Raising a lower bound one Pauli string at a time: 6 electrons in 6 orbitals of 1,2,4-triazole with its C1–H6 bond stretched to 1.75 Å

1,2,4-triazole (C₂H₃N₃, SMILES c1nc[nH]n1, with its heavy atoms numbered from the left), with its C1–H6 bond stretched from 1.07 to 1.75 Å. Bond lengths in Å: C1–N2, C3–N4 1.35; N2–C3, C1–N5 1.31. We keep 6 electrons in 6 localized RHF/6-31G* orbitals, and freeze the other 30. Filled in the mean field: 1 = σ(C1–H6), 2 = π(N2–C3), 3 = π(C1–N5). Empty: 4 = π*(N2–C3–N4), 5 = π*(N2–C1–N5), 6 = σ*(C1–H6).

We keep only the states in which each of the orbital pairs (1, 6), (2, 4) and (3, 5) holds one up and one down electron. Each electron is then a qubit, which is 0 in the first orbital of its pair and 1 in the second. Qubits 1, 2 and 3 are the pairs' up electrons, and 4, 5 and 6 their down electrons. Leaving out states can only raise the energy, so a lower bound for these qubits is not one for the whole active space. In Pauli strings, with rounded coefficients in millihartree and without its constant or any very small terms, H is defined as the average of this sum and its image under the exchange of qubits 1 ↔ 4, 2 ↔ 5 and 3 ↔ 6:
−16 X1 − 372 Z1 − 50 X2 − 443 Z2 − 5 X3 − 392 Z3 + 16 X1X2 + 15 X1Z2 − 48 X1X3 − 15 X1Z3 + 4 Z1X3 + 2 Z1Z3 + 167 X1X4 + 24 X1Z4 + 10 Z1Z4 + 15 X1X5 + 17 X1Z5 − 72 X1X6 − 26 X1Z6 − 47 X2X3 + 2 X2Z3 + 10 Y2Y3 − 15 Z2X3 − 8 Z2Z3 + 99 X2X5 + 84 X2Z5 + 30 Z2Z5 − 24 X2X6 − 35 X2Z6 − 43 Z2X6 − 20 Z2Z6 + 121 X3X6 + 59 X3Z6 + 15 Z3Z6

E₀ is the lowest eigenvalue of this H. Its energy is linear in the moments, the expectation values of Pauli strings. As H is real, we can take the state to be real, so that strings with an odd number of Y's have moment zero. We also average the state over the exchange, so that a string and its image have the same moment. Minimizing ⟨H⟩ over all values of the moments that meet a chosen set of necessary conditions is a semidefinite program, and gives a lower bound (the moment or sum-of-squares hierarchy, or bootstrap).

The conditions that we impose are:
- Box bounds: every moment is within ±1.
- The square O†O has ⟨O†O⟩ ≥ 0 for every real combination O of the operators in a chosen basis, so that their moment matrix ⟨A†B⟩ is positive semidefinite. The basis can hold 1 and any string on one or two qubits, times i if it has an odd number of Y's. Products follow from X² = Y² = Z² = 1, XY = iZ, YZ = iX and ZX = iY. A moment enters the program when it first appears in H or in a condition, so a larger basis can bring new unknowns. So we test a candidate on the known part of its matrix, leaving out the operators whose products with it are new moments.

This H is small enough to diagonalize, so we do that first. To make a trial state, we take the main kets of the exact lowest state, and optimize and round their amplitudes. This trial state, which we don't normalize, gives an upper bound. Its kets give the qubits in order, with Z = 1 on 0 and Z = −1 on 1.
ψ = 200|000000⟩ − 43|100100⟩ − 28|001001⟩ − 21|010010⟩ + 7|001100⟩ + 7|100001⟩ + 6|011000⟩ + 6|101101⟩ + 6|000011⟩ − 4|010000⟩ − 4|001000⟩ − 4|000010⟩ + 4|110110⟩ − 4|000001⟩ + 3|011011⟩ − 2|100000⟩ − 2|000100⟩ − |111100⟩ + |011010⟩ + |011001⟩ + |010011⟩ + |001011⟩ − |100111⟩
Its energy is U ≈ −1245.683, and its correlation energy, counted from its first ket, is 68. By the gap we mean U minus the lower bound, and by a gain or loss a rise or fall of the lower bound. We also use E₀ to judge our progress and decide when to stop.

We start with these operators in the basis:
Basis: 1, Z1, X2, Z2, Z3, Z4, X5, Z5, Z6, X1X3, X1X4, X1X6, X2X3, X2X5, X2Z5, Z2X5, X2Z6, Z2X6, X3X4, X3Z5, Z3X5, X3X6, X3Z6, Z3X6, X4X6, X5X6
The bound is then −1325.7.

At each step we look for single operators or small groups that would rule out the current minimizer, and shortlist them, mainly by cheap estimates that use ψ. We try each candidate by solving again, and keep the one that raises the bound most per operator. Those that we show or work through are picked afterwards: the winner, and a sample that favours large gains and violations. Choices are made before rounding, and ties or very near ties are broken arbitrarily. Gains, losses and computed bounds follow from the rounded gaps, so a very small gain or loss shows as zero. Moments, matrix entries, weights and other diagnostics are each rounded from unrounded values, so they can disagree in the last digits, or show as zero when small. Numbers are computed in floating point unless they are called proved. Proved bounds are rounded outwards, and the windows between them come from the printed numbers, as do percentages. By the minimizer we mean the optimal moments, taken near their analytic centre if they aren't unique.

The dual solution is a certificate: it writes ⟨H⟩ as the bound plus nonnegative terms, such as weighted squares. A term's slack is its value in ψ, so the slacks add up to the gap and show where the bound, or ψ, falls short. In a tight certificate, an operator's square can therefore have a large weight only if the operator nearly annihilates ψ. A certificate's split into squares isn't unique, so squares that we quote in different places can come from different splits. In tables, O combines the new operators, and perhaps some already in the basis, so that its square has a negative average at the minimizer.

Step 1. The gap is 80.0. We try 30 candidates, and show 7.
The off-diagonal moments that lower the minimizer's energy most, relative to ψ, are ⟨X1Z4⟩ = −1 (−0.02 in ψ; coefficient 24 in ⟨H⟩, counting every term with this moment), ⟨X1Z6⟩ = 0.88 (−0.01 in ψ; coefficient −26 in ⟨H⟩), ⟨X1⟩ = 1 (−0.02 in ψ; coefficient −16 in ⟨H⟩) and ⟨X2X6⟩ = 0.52 (−0.01 in ψ; coefficient −24 in ⟨H⟩).
add | O | ⟨O†O⟩ | in ψ | gain
X1 | X1 + Z4 − 1 | −2.8 | 1.2 | 45.7
X4 | Z1 + X4 − 1 | −2.8 | 1.2 | 45.7
Z1Z3, Z3X4 | Z3 − Z1Z3 − Z3X4 | −2.8 | 1.2 | 37.9
X1Z4 | Z4 − X1Z4 − 1 | −2.8 | 1.2 | 39.8
X1X5 | X5 − 0.9 X1X5 − 0.9 Z2X5 | −2.2 | 0.87 | 15.2
iX2Y3 | Z2 − iX2Y3 − 0.6 Z3 − 0.6 X2X3 | −1.7 | 0.40 | 13.0
iY5X6 | Z6 − iY5X6 − 0.6 Z5 − 0.6 X5X6 | −1.7 | 0.38 | 19.2
We keep X1. The new certificate has X1 in the square of Z4 − 0.38 Z1 + 0.17 X1 − 0.41 + …, with weight 72, and its cross terms with X1 supply all of the coefficient 24 of ⟨X1Z4⟩ in ⟨H⟩.

Step 2. The gap is 34.3. We try 30 candidates, and show 13.
(a) The minimizer has ⟨Y2Y3⟩ = −1 (−0.06 in ψ; coefficient 10 in ⟨H⟩), ⟨Z2⟩ = 0.98, ⟨X2X3⟩ = −0.13 and ⟨Z2Z3⟩ = 0.94. For O = Z6 − iY5X6 − 0.6 Z5 − 0.6 X5X6,
⟨O†O⟩ = 2.72 + 2⟨Y2Y3⟩ − 1.2⟨Z2Z3⟩ + 1.2⟨X2X3⟩ − 1.2⟨Z2⟩ = 2.72 − 2.00 − 1.13 − 0.16 − 1.18 = −1.75, against 0.38 in ψ.
Adding iY5X6 would bring in the new moments ⟨Y2Y3X5⟩, ⟨Z2X3X5⟩ and ⟨Y2Y3X6⟩. It gains 18.7.
(b) The minimizer has ⟨Z1X3⟩ = −1 (−0.03 in ψ; coefficient 4 in ⟨H⟩), ⟨Z1⟩ = 0.92 and ⟨X3⟩ = −0.02. For O = iY1 + 0.7 X1 − 0.7 X1X3,
⟨O†O⟩ = 1.98 − 1.4⟨Z1⟩ + 1.4⟨Z1X3⟩ − 0.98⟨X3⟩ = 1.98 − 1.29 − 1.40 + 0.02 = −0.69, against 0.69 in ψ.
Adding iY1 would bring in the new moment ⟨Z1X6⟩. It gains 8.6.
Gains from other candidates: X3 → 7.2; X6 → 7.2; Z1X4 → 1.0; iX2Y3 → 12.2; X2Z3 and Z2X3 → 13.9; iY2X3 → 18.6; Y2Y3 → 16.8; Z2Z4 → 3.2; Z4X5 → 3.0; Z4X6 → 3.9; X5Z6 and Z5X6 → 14.1.
We keep iY5X6. To see why iY5X6 and X5X6 go together, note that iY5X6|000000⟩ = −X5X6|000000⟩. So this ket of ψ is annihilated by iY5X6 + X5X6. Its square averages to 0.048 in ψ, against 1.0 for iY5X6 alone. The new certificate has iY5X6 in the square of X5X6 + 0.99 iY5X6 + 0.73 Z2X6 − 0.23 Z6 + …, with weight 22, and its cross terms with iY5X6 supply all of the coefficient 10 of ⟨Y2Y3⟩ in ⟨H⟩.

If a square averages to −v at the minimizer, forcing it up to zero should raise the bound by about kv²/2, where k is its stiffness. A new operator often gains more than that, since it allows other squares too. One extra solve gives the stiffness of every square: 1/k = gᵀ(∇²Φ)⁻¹g, where g is the gradient of that average with respect to the independent moments, and Φ = −μ Σ log det is the interior-point solver's barrier, summed over the blocks and scalar inequalities, at the central path's point with μ = gap/200. These estimates can be a poor guide, so we leave them out at steps where box bounds account for much of the gap.

Step 3. The gap is 15.59. We try 29 candidates, and show 10.
Terms with most slack, taking at most one from each block: the square of X5X6 + 0.92 iY5X6 − 0.83 Z3X6 + 0.81 Z2X6 + … with weight 21 has 6.1; 4.0(1 + ⟨Z1X3⟩) has 3.9.
(a) The minimizer has ⟨Z1X3⟩ = −1 (−0.03 in ψ; coefficient 4 in ⟨H⟩), ⟨Z1⟩ = 0.91 and ⟨X3⟩ = −0.04. For O = Z4 + 0.7 X6 − 0.7,
⟨O†O⟩ = 1.98 + 1.4⟨Z1X3⟩ − 1.4⟨Z1⟩ − 0.98⟨X3⟩ = 1.98 − 1.40 − 1.27 + 0.04 = −0.65, against 0.69 in ψ.
Adding X6 would bring in the new moment ⟨Z1X6⟩, and give the enlarged matrix the lowest eigenvalue −0.90, whose eigenvector's square has stiffness 41, which suggests a gain of 17, except that a gain can't exceed the gap. It gains 6.25.
(b) For O = iY1X3 − 0.7 X1 + 0.7 X1X3,
⟨O†O⟩ = 1.98 + 1.4⟨Z1X3⟩ − 1.4⟨Z1⟩ − 0.98⟨X3⟩ = 1.98 − 1.40 − 1.27 + 0.04 = −0.65, against 0.69 in ψ.
Adding iY1X3 would bring in 4 new moments, and give eigenvalue −0.56 and stiffness 19, so we expect 3.0. It gains 8.09.
Gains from other candidates: iY1 → 5.88; X3 → 6.18; iZ1Y3 → 3.85; X1Z4 → 4.22; Z1X6 → 3.46; Z1Z6 → 3.12; Z3Z4 → 3.00; X4Z6 and Y4Y6 → 5.60.
We keep iY1X3. Note that iY1X3|000000⟩ = −X1X3|000000⟩. So this ket of ψ is annihilated by iY1X3 + X1X3. Its square averages to 0.18 in ψ, against 1.0 for iY1X3 alone. The new certificate has iY1X3 in the square of X1X3 + 0.91 iY1X3 + 0.42 X3X4 − 0.21 X3Z6 + …, with weight 47.

Step 4. The gap is 7.50. We try 30 candidates, and show 8.
Off the diagonal, the energy is lowered most by ⟨X1Z4⟩ = −0.25 (−0.02 in ψ; coefficient 24 in ⟨H⟩), ⟨X2X6⟩ = 0.14 (−0.01 in ψ; coefficient −24 in ⟨H⟩), ⟨X2X5⟩ = −0.232 (−0.205 in ψ; coefficient 99 in ⟨H⟩) and ⟨X1X5⟩ = −0.13 (0.00 in ψ; coefficient 15 in ⟨H⟩).
The minimizer has ⟨X1Z2X4X6⟩ = −0.51 (0.01 in ψ; coefficient 0 in ⟨H⟩), ⟨Z1⟩ = 0.90 and ⟨Z2X3Z5X6⟩ = −0.03. For O = X1X4 + 0.8 iX1Y4 + 0.4 Z2X6 + 0.4 X3Z5,
⟨O†O⟩ = 1.96 − 1.6⟨Z1⟩ + 1.6⟨X1Z2X4X6⟩ + 0.32⟨Z2X3Z5X6⟩ = 1.96 − 1.44 − 0.82 − 0.01 = −0.31, against 0.43 in ψ.
Adding iX1Y4 would bring in the new moments ⟨Y1Y4⟩ and ⟨Y1Y2X3X4⟩, and give eigenvalue −0.44 and stiffness 0.29, so we expect 0.03. It gains 1.51.
Other candidates:
add | lowest eigenvector of the enlarged matrix | eigenvalue −v | eigenvector's square in ψ | k | kv²/2 | gain
iY1 | 0.5 X1 + 0.5 iY1 − 0.5 X1X4 + 0.3 Z4 + … | −0.17 | 0.23 | 6.9 | 0.10 | 2.78
iY1X4 | 0.7 X1X4 + 0.5 iY1X4 + 0.3 Z1 + 0.2 X3Z5 + … | −0.45 | 0.36 | 0.30 | 0.03 | 1.52
Z1X4 | 0.5 Z4 − 0.3 X1X4 − 0.2 Z1X4 − 0.8 + … | −0.029 | 0.028 | 2200 | 0.93 | 2.12
X2X6 | 0.5 X5X6 + 0.4 iY5X6 + 0.3 X2X6 − 0.4 + … | −0.064 | 0.049 | 450 | 0.92 | 3.00
X2X6, Y2Y6 | 0.5 X2X6 + 0.5 Y2Y6 + 0.2 Z2 − 0.6 + … | −0.14 | 0.013 | 43 | 0.42 | 3.14
X3X5 | 0.4 X1X3 − 0.3 Z2 + 0.2 X3X5 − 0.5 + … | −0.045 | 0.046 | 660 | 0.67 | 2.48
iY3X5 | 0.6 Z3 + 0.4 X1X3 + 0.4 iY1X3 − 0.2 iY3X5 + … | −0.050 | 0.066 | 210 | 0.26 | 1.53
We keep X2X6.

Step 5. The gap is 4.50. We try 29 candidates, and show 10.
Terms with most slack: the square of Z4 − 0.31 Z1 − 0.3 X1X4 − 0.57 + … with weight 60 has 2.6.
The minimizer has ⟨X1Z4⟩ = −0.234 (−0.02 in ψ; coefficient 24 in ⟨H⟩), ⟨Z1⟩ = 0.903, ⟨Z1Z2⟩ = 0.857 and ⟨X1Z5⟩ = 0.020. For O = X1 + 0.9 iY1 + 0.9 Z4 − 0.7 Z5,
⟨O†O⟩ = 3.11 − 1.8⟨Z1⟩ + 1.8⟨X1Z4⟩ − 1.4⟨X1Z5⟩ − 1.26⟨Z1Z2⟩ = 3.110 − 1.625 − 0.421 − 0.028 − 1.080 = −0.044, against 0.33 in ψ.
Adding iY1 would bring in the new moments ⟨Z1X6⟩ and ⟨Y1Y5X6⟩, and give eigenvalue −0.15 and stiffness 12, so we expect 0.14. It gains 2.62.
Gains from other candidates: X4 and iZ1Y4 → 2.77; iY1Z2 → 0.98; iX1Y4 → 1.41; X1Z4 → 2.15; iY1X4 → 1.45; iY1Z4 → 2.43; Z1X4 → 1.86; Z2X3 → 0.41; iY3X6 → 0.98.
We keep iY1.

Step 6. The gap is 1.884. We try 29 candidates, and show 12.
(a) The minimizer has ⟨X1X3X6⟩ = 0.17 (0.00 in ψ; coefficient 0 in ⟨H⟩), ⟨Z1⟩ = 0.909 and ⟨X1X4⟩ = −0.407. For O = X1 + 0.9 iY1 + 0.4 X4 − 0.2 X3X6,
⟨O†O⟩ = 2.01 − 1.8⟨Z1⟩ + 0.8⟨X1X4⟩ − 0.56⟨X1X3X6⟩ = 2.010 − 1.636 − 0.326 − 0.095 = −0.047, against 0.045 in ψ.
Adding X4 would give eigenvalue −0.069 and stiffness 53, so we expect 0.13. It gains 0.496.
(b) The minimizer has ⟨X1X2X4Z5⟩ = 0.65 (0.01 in ψ; coefficient 0 in ⟨H⟩). For O = X1X4 + 0.8 iX1Y4 − 0.6 X2Z5,
⟨O†O⟩ = 2 − 1.6⟨Z1⟩ − 1.2⟨X1X2X4Z5⟩ = 2.00 − 1.45 − 0.78 = −0.23, against 0.53 in ψ.
Adding iX1Y4 would bring in the new moments ⟨Y1Y4⟩ and ⟨Y1Y2X3X4⟩, and give eigenvalue −0.47 and stiffness 0.067, so we expect 0.007. It gains 0.058.
Gains from other candidates: X6 → 0.435; iY1X4 → 0.064; iY1Z4 → 0.303; X2Z3 → 0.235; Z2X3 and Z5X6 → 0.197; X2Z4 → 0.012; Y2Y6 → 0.185; Z2Z6 → 0.194; Z3X4 → 0.363; iY3X5 and Y3Y5 → 0.136.
We keep X4.

Step 7. The gap is 1.388. We try 29 candidates, and show 12.
(a) The minimizer has ⟨X1X3X4Z6⟩ = −0.50 (0.01 in ψ; coefficient 0 in ⟨H⟩), ⟨X1Z2X4X6⟩ = −0.43 (0.01 in ψ; coefficient 0 in ⟨H⟩), ⟨Z2⟩ = 0.97, ⟨Z3⟩ = 0.95, ⟨Z2Z3⟩ = 0.94 and ⟨X1X3X4⟩ = 0.01. For O = X6 − 0.6 Z3X6 − 0.5 X1X4 − 0.5 Z2X6,
⟨O†O⟩ = 1.86 − 1.2⟨Z3⟩ − ⟨X1X3X4⟩ − ⟨Z2⟩ + 0.6⟨X1X3X4Z6⟩ + 0.6⟨Z2Z3⟩ + 0.5⟨X1Z2X4X6⟩ = 1.86 (diagonal) − 2.07 (cross terms) = −0.21, against 0.30 in ψ.
Adding X6 would give eigenvalue −0.28 and stiffness 0.071, so we expect 0.003. It gains 0.308.
(b) The minimizer has ⟨Z3Z6⟩ = 0.99. For O = X3Z6 + 0.9 iY3 + 0.4 X1X4,
⟨O†O⟩ = 1.97 − 1.8⟨Z3Z6⟩ + 0.8⟨X1X3X4Z6⟩ = 1.97 − 1.78 − 0.40 = −0.21, against 0.19 in ψ.
Adding iY3 would bring in the new moment ⟨Y2X3Y6⟩, and give eigenvalue −0.35 and stiffness 0.068, so we expect 0.004. It gains 0.299.
Gains from other candidates: iX1Y4 → 0.052; iY1X4 → 0.053; Y2Y6 → 0.188; Z2Z6 → 0.171; X3X5 and Y3Y5 → 0.216; iX3Y5 and Y3Y5 → 0.158; iY3X6 → 0.217; Y3Y6 → 0.093; X4Z5 → 0.015; Z5X6 → 0.158.
We keep X6. Note that X6|000000⟩ = Z2X6|000000⟩. So this ket of ψ is annihilated by X6 − Z2X6. Its square averages to 0.048 in ψ, against 1.0 for X6 alone.

Step 8. The gap is 1.080. We try 29 candidates, and show 10.
Terms with most slack: the square of X1 + 0.91 iY1 + 0.53 Z6 − 1.03 + … with weight 96 has 0.49.
add | eigenvector | −v | in ψ | k | kv²/2 | gain
iX1Y4 | 0.7 X1X4 + 0.5 iX1Y4 + 0.3 Z4 + 0.2 X2X5 + … | −0.30 | 0.22 | 0.22 | 0.010 | 0.055
iY1X4 | 0.7 X1X4 + 0.5 iY1X4 + 0.3 Z1 + 0.2 X2X5 + … | −0.30 | 0.22 | 0.22 | 0.010 | 0.056
Z2Z3 | 0.6 Z2Z3 + 0.2 Z2 − 0.2 X6 − 0.7 + … | −0.0084 | 0.0026 | 2200 | 0.078 | 0.089
X2Z4 | 0.6 X2Z4 + 0.4 X5 − 0.3 Z2X5 + 0.3 Z2 + … | −0.15 | 0.087 | 0.83 | 0.009 | 0.015
Y2Y6 | 0.5 X2X6 + 0.5 Y2Y6 + 0.2 Z6 − 0.5 + … | −0.020 | 0.0036 | 340 | 0.068 | 0.109
Z2Z6 | 0.5 Z2Z6 + 0.2 Z2 − 0.2 X2X5 − 0.8 + … | −0.0087 | 0.0024 | 3800 | 0.14 | 0.145
X3X5, Y3Y5 | 0.5 X3X5 + 0.5 Y3Y5 + 0.2 Z5 − 0.5 + … | −0.020 | 0.0041 | 340 | 0.068 | 0.158
Z3Z5 | 0.5 Z3Z5 + 0.3 Z5 − 0.2 X2X5 − 0.7 + … | −0.0078 | 0.0022 | 3600 | 0.11 | 0.101
iY3X6 | 0.5 iY3X6 + 0.4 X3X6 − 0.3 X5X6 − 0.3 Z2 + … | −0.028 | 0.0060 | 360 | 0.14 | 0.221
iZ4Y5 | 0.5 X2Z5 + 0.5 iZ4Y5 − 0.4 Z5 + 0.3 X5 + … | −0.13 | 0.054 | 1.1 | 0.009 | 0.013
We keep iY3X6. Note that iY3X6|000000⟩ = −X3X6|000000⟩. So this ket of ψ is annihilated by iY3X6 + X3X6. Its square averages to 0.086 in ψ, against 1.0 for iY3X6 alone. The new certificate has iY3X6 in the square of iY3X6 + 0.93 X3X6 + 0.38 Z3 + 0.09 X6 + …, with weight 58, and its cross terms with iY3X6 supply 44 of the coefficient 121 of ⟨X3X6⟩ in ⟨H⟩.

Step 9. The gap is 0.859. We try 29 candidates, and show 12.
(a) The minimizer has ⟨Z1X2X5⟩ = −0.296 (−0.19 in ψ; coefficient 0 in ⟨H⟩) and ⟨Z2⟩ = 0.974. For O = X5 − Z2X5 + 0.3 X2Z4,
⟨O†O⟩ = 2.09 − 2⟨Z2⟩ + 0.6⟨Z1X2X5⟩ = 2.090 − 1.948 − 0.178 = −0.036, against 0.025 in ψ.
Adding X2Z4 would bring in 11 new moments, and give eigenvalue −0.17 and stiffness 0.65, so we expect 0.009. It gains 0.026.
(b) The minimizer has ⟨X1X2X4Z6⟩ = 0.44 (0.01 in ψ; coefficient 0 in ⟨H⟩), ⟨Z2Z6⟩ = 0.93 and ⟨X2Z3X5Z6⟩ = −0.16. For O = X2Z6 + 0.9 iY2 − 0.5 X1X4 + 0.4 Z3X5,
⟨O†O⟩ = 2.22 − 1.8⟨Z2Z6⟩ − 1.4⟨X1X2X4Z6⟩ + 0.8⟨X2Z3X5Z6⟩ = 2.22 − 1.67 − 0.62 − 0.13 = −0.20, against 0.37 in ψ.
Adding iY2 would bring in the new moments ⟨Y1Y2⟩, ⟨Y1Y2X3⟩ and ⟨Y2X3Y5⟩, and give eigenvalue −0.19 and stiffness 0.27, so we expect 0.005. It gains 0.143.
Gains from other candidates: Z1X2 → 0.027; iX1Y4 → 0.048; iY1X4 → 0.049; Z1X5 → 0.025; X1Z6 and X2X4 → 0.057; X2Z3 → 0.072; Z2X3 → 0.062; Z3X4 → 0.041; iZ3Y5 → 0.051; X5Z6 → 0.083.
We keep iY2. Note that iY2|000000⟩ = −X2|000000⟩. So this ket of ψ is annihilated by iY2 + X2. Its square averages to 0.048 in ψ, against 1.0 for iY2 alone. The new certificate has iY2 in the square of iY2 + 0.96 X2 − 0.13 X2X5 − 0.57 + …, with weight 104, and its cross terms with iY2 supply 27 of the coefficient 84 of ⟨X2Z5⟩ in ⟨H⟩.

Step 10. The gap is 0.716. We try 31 candidates, and show 8.
Terms with most slack: the square of X1 + 0.9 iY1 + 0.41 X4 + 0.38 X2 + … with weight 84 has 0.25.
add | eigenvector | −v | in ψ | k | kv²/2 | gain
X1Z2, X1Z5 | 0.5 X3X6 − 0.5 X1Z5 + 0.5 iY3X6 + 0.4 X1Z2 + … | −0.022 | 0.0041 | 21 | 0.005 | 0.023
Z1Z3 | 0.6 Z1Z3 + 0.4 Z3X5 − 0.4 X5 − 0.3 Z1 + … | −0.068 | 0.021 | 4.4 | 0.010 | 0.047
iX1Y4 | 0.6 X1X4 + 0.5 iX1Y4 − 0.3 X2Z6 − 0.3 Z3X5 + … | −0.17 | 0.079 | 0.76 | 0.011 | 0.033
iY1X4 | 0.6 X1X4 + 0.5 iY1X4 − 0.3 X2Z6 − 0.3 Z3X5 + … | −0.17 | 0.079 | 0.76 | 0.011 | 0.033
Z1X5 | 0.6 X2 − 0.5 Z1X5 + 0.3 iY2 − 0.3 X2Z5 + … | −0.073 | 0.039 | 1.5 | 0.004 | 0.009
Z2X3 | 0.5 Z2X3 − 0.5 X3Z5 + 0.4 Z6 − 0.2 Z5 + … | −0.0049 | 0.0022 | 1300 | 0.016 | 0.046
Z4Z6 | 0.6 Z4Z6 − 0.5 X2 + 0.4 X2Z6 − 0.3 Z6 + … | −0.059 | 0.026 | 3.7 | 0.006 | 0.014
Z5X6 | 0.6 Z5X6 − 0.5 X1X3 − 0.4 iY1X3 − 0.4 Z2X6 + … | −0.017 | 0.0021 | 46 | 0.007 | 0.042
We keep Z1Z3. The new certificate has Z1Z3 in the square of X1X3 + 0.91 iY1X3 + 0.4 X3X4 − 0.23 Z1Z3 + …, with weight 99.

Step 11. The gap is 0.669. We try 29 candidates, and show 9.
(a) The minimizer has ⟨X1X2X4X5⟩ = 0.57 (0.08 in ψ; coefficient 0 in ⟨H⟩), ⟨Z1⟩ = 0.91, ⟨X1X4⟩ = −0.41 and ⟨Z1X2X5⟩ = 0.03. For O = X1X4 + 0.9 iY1X4 − 0.5 X2X5 + 0.3 Z1,
⟨O†O⟩ = 2.15 − 1.8⟨Z1⟩ − ⟨X1X2X4X5⟩ + 0.54⟨X1X4⟩ − 0.3⟨Z1X2X5⟩ = 2.15 − 1.64 − 0.57 − 0.22 − 0.01 = −0.29, against 0.27 in ψ.
Adding iY1X4 would bring in 4 new moments, and give eigenvalue −0.18 and stiffness 0.36, so we expect 0.006. It gains 0.056.
(b) The minimizer has ⟨Z2⟩ = 0.97. For O = X2X5 + 0.9 iY2X5 − 0.5 X1X4,
⟨O†O⟩ = 2.06 − 1.8⟨Z2⟩ − ⟨X1X2X4X5⟩ = 2.06 − 1.75 − 0.57 = −0.26, against 0.22 in ψ.
Adding iY2X5 would bring in the new moments ⟨Y1Y2X5⟩, ⟨Y1Y2X3X5⟩ and ⟨Y2Y3X5X6⟩, and give eigenvalue −0.15 and stiffness 0.32, so we expect 0.004. It gains 0.016.
Gains from other candidates: X1Z2 and X1Z5 → 0.032; Z1Z2 → 0.024; iX1Y4 → 0.055; Z1X5 → 0.010; Z2X3 → 0.045; X2Z4 → 0.010; X4Z5 → 0.037.
We keep iY1X4.

With 11 operators added, the bound is −1246.296 and the gap is 0.613. We stop here, because little is left to gain in this way.

Putting every allowed operator into the basis would leave a gap of 0.401.

To see which of the first 10 choices still matter, we take each out of the final basis in turn:
operators | gain when added | loss if removed now
X1 | 45.7 | 1.288
iY5X6 | 18.7 | 9.51
iY1X3 | 8.09 | 0.096
X2X6 | 3.00 | 0.364
iY1 | 2.62 | 1.132
X4 | 0.496 | 0.166
X6 | 0.308 | 0.227
iY3X6 | 0.221 | 0.177
iY2 | 0.143 | 0.140
Z1Z3 | 0.047 | 0.070

The sum-of-squares certificate for the conditions that we chose, rounded to rational numbers and verified in exact arithmetic, proves E₀ ≥ −1246.297. These are some of its main squares:
weight | operator | slack
141 | X1X3 + 0.91 iY1X3 + 0.41 X3X4 + 0.25 Z3 + … | 0.16
120 | iY3X6 + 0.97 X3X6 + 0.27 Z3 − 0.08 X4X6 + … | 0.10
114 | iY2 + 0.97 X2 + 0.37 Z2 − 0.49 + … | 0.15
45 | X5X6 + 0.98 iY5X6 − 0.3 X2 + 0.27 X2Z5 + … | 0.05
36 | Z3 − 0.35 X3X6 − 0.34 Z5 − 0.69 + … | 0.03
29 | Z6 + 0.4 Z2 + 0.34 Z5 − 1.75 + … | 0.05

With the trial state, we have proved −1246.297 ≤ E₀ ≤ −1245.682, a window of 0.615, or 0.90% of ψ's correlation energy. Our earlier diagonalization gave E₀ ≈ −1246.084, so the lower bound is off by 0.213 and the upper by 0.402.